Two atoms in a one-dimensional trap with a point barrier

Atoms A and B of masses 1 and 4 move on a continuous line, each in a harmonic trap with ħ = ω = 1, at whose centre sits a fixed point barrier C. Pairs repel by gδ(x − x′), with g(AB) = 3, g(AC) = 1 and g(BC) = 5. E is the third level of even parity.

Bounds are rounded outwards (lower ones down, upper ones up). Gaps come from the printed numbers.

In mass-scaled coordinates this is a plane oscillator, where a pair of reduced mass μ makes a δ line of strength γ = g√μ: 3√(4/5) = 2.6833 for AB, 1√1 = 1.0000 for AC and 5√4 = 10.000 for BC. Each ordering fills a wedge of angle φ, with cos²φ = (4/5) × 1/1² = 4/5 (26.565°) for BAC, cos²φ = (4/5) × 4/4² = 1/5 (63.435°) for ABC and φ = 90° for ACB. Free levels are 1, 3, 3, 3, 5, 5, 5, 5, …, and hard cores on all three pairs give 3 + 180°/90.000° in ACB, so 3 ≤ E ≤ 5.

In the free states with (2, 0), (1, 1) and (0, 2) quanta along and across AB, √π V = 2.6833 × [[1, 0, 0], [0, 0, 0], [0, 0, 1/2]] + 1.0000 × [[33/50, 0.3960, 6/25], [0.3960, 12/25, −0.1131], [6/25, −0.1131, 9/25]] + 10.000 × [[9/25, 0.1131, 6/25], [0.1131, 12/25, −0.3960], [6/25, −0.3960, 33/50]] ≈ [[6.943, 1.527, 2.640], [1.527, 5.280, −4.073], [2.640, −4.073, 8.302]], with eigenvalues 1.103, 7.845 and 11.577, so first order estimates 3 + 7.845/√π = 7.426, beyond even the hard-core value.

Weinstein weakens each line by letting it act on only n Hermite modes. With G their free resolvent, each negative eigenvalue of 1/γ + G(ε) is a level lifted above ε. Take ε = 3.45 and the mode exp(−x²/2), which leaves 2.95 for the motion across. On one line G = Γ(−1.225)/2Γ(−0.725) = −0.47879. Between lines √π G = Σⱼ C(2j, j) 4⁻ʲ cos²ʲφ/(2j + 1 − ε):
AB and AC: −1/2.45 − (2/5)/0.45 + (6/25)/1.55 + (4/25)/3.55 + (14/125)/5.55 + …, so the whole series gives G = −0.59162
AB and BC: −1/2.45 − (1/10)/0.45 + (3/200)/1.55 + (1/400)/3.55 + (7/16000)/5.55 + …, so G = −0.34975
AC and BC: −1/2.45, so G = −0.23028.
On AB, AC and BC, 1/γ + G = [[0.37268 − 0.47879, −0.59162, −0.34975], [−0.59162, 1.00000 − 0.47879, −0.23028], [−0.34975, −0.23028, 0.10000 − 0.47879]], with eigenvalues −0.841, −0.00014 and 0.877. Of four free levels under 3.45, two can stay, so E ≥ 3.45. At 3.5, [[−0.033, −0.533, −0.332], [−0.533, 0.594, −0.226], [−0.332, −0.226, −0.306]] lifts one of four, too few.

Rayleigh–Ritz with polynomials in each wedge's polar coordinates gives upper bounds. Gaps are relative to the shift from 3, about 1.31.
n | trial functions | lower | upper | gap | time
1 | hard cores | 3.45 | 5.00 | 118% | 70 ms
2 | 19 | 4.22 | 4.51 | 22% | 90 ms
4 | 61 | 4.3054 | 4.3071 | 0.13% | 0.11 s
8 | 127 | 4.30644 | 4.30671 | 0.021% | 0.18 s
16 | 271 | 4.306631 | 4.306704 | 0.0056% | 0.50 s
32 | 433 | 4.306680 | 4.306704 | 0.0018% | 1.5 s
So 4.306680 ≤ E ≤ 4.306704. Eight modes give 4.145 without AB (whose trial ⟨V⟩ is 0.080), 3.924 without AC (whose trial ⟨V⟩ is 0.289) and 3.701 without BC (whose trial ⟨V⟩ is 0.072).

The same methods enclose the other low levels of this symmetry.
level | free | bounds (lower at n = 8) | all cores hard
lowest | 1 | [2.6066, 2.6079] | 1 + 180°/90.000° ≈ 3.000 in ACB
second | 3 | [3.48367, 3.48381] | 1 + 180°/63.435° ≈ 3.838 in ABC
fourth | 3 | [4.5482, 4.5516] | 1 + 360°/90.000° ≈ 5.000 in ACB
fifth | 5 | [5.41128, 5.41160] | 3 + 180°/63.435° ≈ 5.838 in ABC
sixth | 5 | [5.59912, 5.59925] | 1 + 360°/63.435° ≈ 6.675 in ABC

Scaling all couplings:
g(AB), g(AC), g(BC) | lower at n = 16 | upper
0.3, 0.1, 0.5 | 3.387112 | 3.387127
1.5, 0.5, 2.5 | 4.011336 | 4.011354
6, 2, 10 | 4.59334 | 4.59346
30, 10, 50 | 4.91265 | 4.91283